Density-matrix bounds for HNP⁺ as the orbital space grows

The model geometry is linear, with these bond lengths in Å: P–N 1.46; N–H 1.02. H(M) is the Coulomb Hamiltonian of 10 electrons in the 5 highest filled orbitals of restricted Hartree–Fock/def2-SVP and the first M − 5 of their MP2 natural virtual orbitals, with 6 inner orbitals (4 a₁, 1 b₁, 1 b₂) kept full. This finite model is defined by its integrals in double precision, and its lower bounds say nothing about the continuum.

Orbitals (C2v labels; main atomic weights; outer means beyond the valence shells):
1 (a₁): mainly s (σ); N 2s 58%, P 3s 17%
2 (a₁): σ(P–N, N–H); N 2p 53%, H 1s 21%
3 (a₁): σ on P; P 3s 46%, P 3p 35%
4 (b₁), 5 (b₂): π(P–N); N 2p 68%, P 3p 30%
6 (b₁), 7 (b₂): π*(P–N); P 3p 65%, N 2p 31%
8 (a₁): σ*(P–N); P 3p 49%, N 2s 17%, N 2p 15%
9 (a₁): σ*(N–H); H 1s 61%, N 2s 16%
10 (a₁): outer σ

E(M) is its lowest singlet eigenvalue, in millihartree (mEh) from the Hartree–Fock determinant Φ, at −395.3120 hartree. How tight are the lower bounds at M = 7, 8, 9 and 10, and does a bound for one space hold in the next?

Energy bounds are rounded outwards (lower ones down, upper ones up), and the tabulated MP2, CCSD and CCSD(T) energies towards E. The gaps and percentages that follow come from the printed numbers.

⟨H⟩ is linear in the one- and two-electron density matrices (the moments), so its minimum under conditions that every state obeys is a lower bound, here certified in interval arithmetic. The minimizing moments are called the optimum. With annihilators a, occupations n = a†a and their total N, ⟨B†B⟩ ≥ 0 for any linear combination B of monomials aa (D), a†a† (Q) or a†a (G). For aaa (T1) or a†aa (T2), the three-electron terms cancel in ⟨B†B + BB†⟩ ≥ 0. The moments are spin-invariant, and obey the sum rules ⟨X(N − 10)⟩ = ⟨XS_z⟩ = 0 for X = 1 or a†a.

The MP2 occupations of orbitals 6 to 10 are 0.066, 0.066, 0.027, 0.017, 0.0079. Full CI gives the trial states Ψ, which are numerically exact.
M | determinants | totally symmetric singlet functions | distinct moments | E ≤
7 | C(7,5)² = 441 | 60 | 209 | −78.536
8 | C(8,5)² = 3,136 | 328 | 352 | −115.219
9 | C(9,5)² = 15,876 | 1,436 | 570 | −142.657
10 | C(10,5)² = 63,504 | 5,180 | 890 | −152.660

Lower bounds, each with its gap over the correlation energy −E(M) and its seconds:
M | DQ | DQG | DQG+T1 | DQG+T1+T2
7 | −269.0 (243%, 0.08) | −82.51 (5.1%, 0.2) | −81.28 (3.5%, 0.3) | −79.304 (0.98%, 1.2)
8 | −635 (451%, 0.2) | −124.50 (8.1%, 0.3) | −120.80 (4.8%, 0.6) | −116.030 (0.70%, 3.3)
9 | −1092 (665%, 0.3) | −164.2 (15%, 0.6) | −152.01 (6.6%, 1.1) | −143.698 (0.73%, 7.6)
10 | −1929 (1164%, 0.6) | −184.1 (21%, 1.3) | −166.35 (9.0%, 2.4) | −153.831 (0.77%, 22)

At M = 7 (moments are uncertified), the DQG optimum violates T1, for example on orbitals 4, 5 [π(P–N)] and 6, 7 [π*(P–N)]. Take B₁ = a₆↑a₅↓a₅↑ and B₂ = a₇↓a₅↑a₄↑ (braces are anticommutators).
rounded mean of | Ψ | DQG
{B₁†, B₁} = n₅↑n₅↓n₆↑ + (1−n₅↑)(1−n₅↓)(1−n₆↑) = 1 − n₅↑ − n₅↓ − n₆↑ + n₅↑n₅↓ + n₅↑n₆↑ + n₅↓n₆↑ | 0.0364 | 0.0386
{B₂†, B₂} = n₄↑n₅↑n₇↓ + (1−n₄↑)(1−n₅↑)(1−n₇↓) | 0.0101 | 0.0073
{B₁†, B₂} = −[n₅↑ + (1−n₅↑)]a†₅↓a†₆↑a₇↓a₄↑ = −a†₅↓a†₆↑a₇↓a₄↑ | −0.0160 | −0.0181
In the last column the cross term's size exceeds the Cauchy–Schwarz limit √(0.0386×0.0073) = 0.0168. For B = B₁ + 2B₂, ⟨B†B + BB†⟩ = 0.0386 + 4×0.0073 − 4×0.0181 = −0.0046, against 0.0128 in Ψ. Alone, this 2×2 block gives E ≥ −82.48, closing 0.8% of the gap.

At M = 7, the DQG optimum violates T2, for example on orbitals 4, 5 [π(P–N)] and 6, 7 [π*(P–N)]. Take B₁ = a†₄↓a₅↓a₅↑ and B₂ = a†₆↓a₇↑a₅↓.
rounded mean of | Ψ | DQG
{B₁†, B₁} = (1−n₄↓)n₅↑n₅↓ + n₄↓(1−n₅↑)(1−n₅↓) = n₄↓ − n₄↓n₅↑ − n₄↓n₅↓ + n₅↑n₅↓ | 0.0345 | 0.0386
{B₂†, B₂} = n₅↓(1−n₆↓)n₇↑ + (1−n₅↓)n₆↓(1−n₇↑) | 0.0105 | 0.0060
{B₁†, B₂} = −[n₅↓ + (1−n₅↓)]a†₅↑a†₆↓a₇↑a₄↓ = −a†₅↑a†₆↓a₇↑a₄↓ | −0.0160 | −0.0181
In the last column the cross term's size exceeds the Cauchy–Schwarz limit √(0.0386×0.0060) = 0.0152. For B = B₁ + 2B₂, ⟨B†B + BB†⟩ = 0.0386 + 4×0.0060 − 4×0.0181 = −0.0098, against 0.0125 in Ψ. Alone, this 2×2 block gives E ≥ −82.42, closing 2.3% of the gap.

At M = 8, the DQG optimum violates T1, for example on orbitals 3 [σ on P], 4 [π(P–N)] and 6 [π*(P–N)]. Take B₁ = a₆↑a₃↓a₃↑ and B₂ = a₆↑a₄↓a₄↑.
rounded mean of | Ψ | DQG
{B₁†, B₁} = n₃↑n₃↓n₆↑ + (1−n₃↑)(1−n₃↓)(1−n₆↑) = 1 − n₃↑ − n₃↓ − n₆↑ + n₃↑n₃↓ + n₃↑n₆↑ + n₃↓n₆↑ | 0.0319 | 0.0352
{B₂†, B₂} = n₄↑n₄↓n₆↑ + (1−n₄↑)(1−n₄↓)(1−n₆↑) | 0.0031 | 0.0012
{B₁†, B₂} = [n₆↑ + (1−n₆↑)]a†₃↑a†₃↓a₄↓a₄↑ = a†₃↑a†₃↓a₄↓a₄↑ | 0.0055 | 0.0083
In the last column the cross term's size exceeds the Cauchy–Schwarz limit √(0.0352×0.0012) = 0.0065. For B = B₁ − 4B₂, ⟨B†B + BB†⟩ = 0.0352 + 16×0.0012 − 8×0.0083 = −0.0120, against 0.0375 in Ψ. Alone, this 2×2 block gains next to nothing.

At M = 8, the DQG optimum violates T2, for example on orbitals 4, 5 [π(P–N)] and 6, 7 [π*(P–N)]. Take B₁ = a†₄↓a₅↓a₅↑ and B₂ = a†₆↓a₇↓a₅↑.
rounded mean of | Ψ | DQG
{B₁†, B₁} = (1−n₄↓)n₅↑n₅↓ + n₄↓(1−n₅↑)(1−n₅↓) = n₄↓ − n₄↓n₅↑ − n₄↓n₅↓ + n₅↑n₅↓ | 0.0355 | 0.0405
{B₂†, B₂} = n₅↑(1−n₆↓)n₇↓ + (1−n₅↑)n₆↓(1−n₇↓) | 0.0195 | 0.0189
{B₁†, B₂} = [n₅↑ + (1−n₅↑)]a†₅↓a†₆↓a₇↓a₄↓ = a†₅↓a†₆↓a₇↓a₄↓ | 0.0236 | 0.0282
In the last column the cross term's size exceeds the Cauchy–Schwarz limit √(0.0405×0.0189) = 0.0277. For B = 2B₁ − 3B₂, ⟨B†B + BB†⟩ = 4×0.0405 + 9×0.0189 − 12×0.0282 = −0.0063, against 0.0343 in Ψ. Alone, this 2×2 block gains next to nothing.

The best bounds enclose the fall in E at each step. The last two columns name the first trial state that lies below the smaller space's lower bound.
step | at least | at most | undercuts DQG | undercuts DQ
7 → 8 | −79.304 − (−115.219) = 35.915 | −78.536 − (−116.030) = 37.494 | M = 8 | none here
8 → 9 | −116.030 − (−142.657) = 26.627 | −115.219 − (−143.698) = 28.479 | M = 9 | none here
9 → 10 | −143.698 − (−152.660) = 8.962 | −142.657 − (−153.831) = 11.174 | none here | none here
So a bound does not carry over: the best one for M = 7, 8 or 9 is provably false in the next space.

Floating-point approximations, and the side of E(M) on which the bounds put them:
M | MP2 | CCSD | CCSD(T)
7 | −67.3 above | −76.67 above | −77.82 above
8 | −110.7 above | −112.4 above | −114.08 above
9 | −138.4 above | −139.5 above | −141.26 above
10 | −148.2 above | −149.3 above | −151.18 above
With all 26 virtual orbitals, MP2 gives −273.9.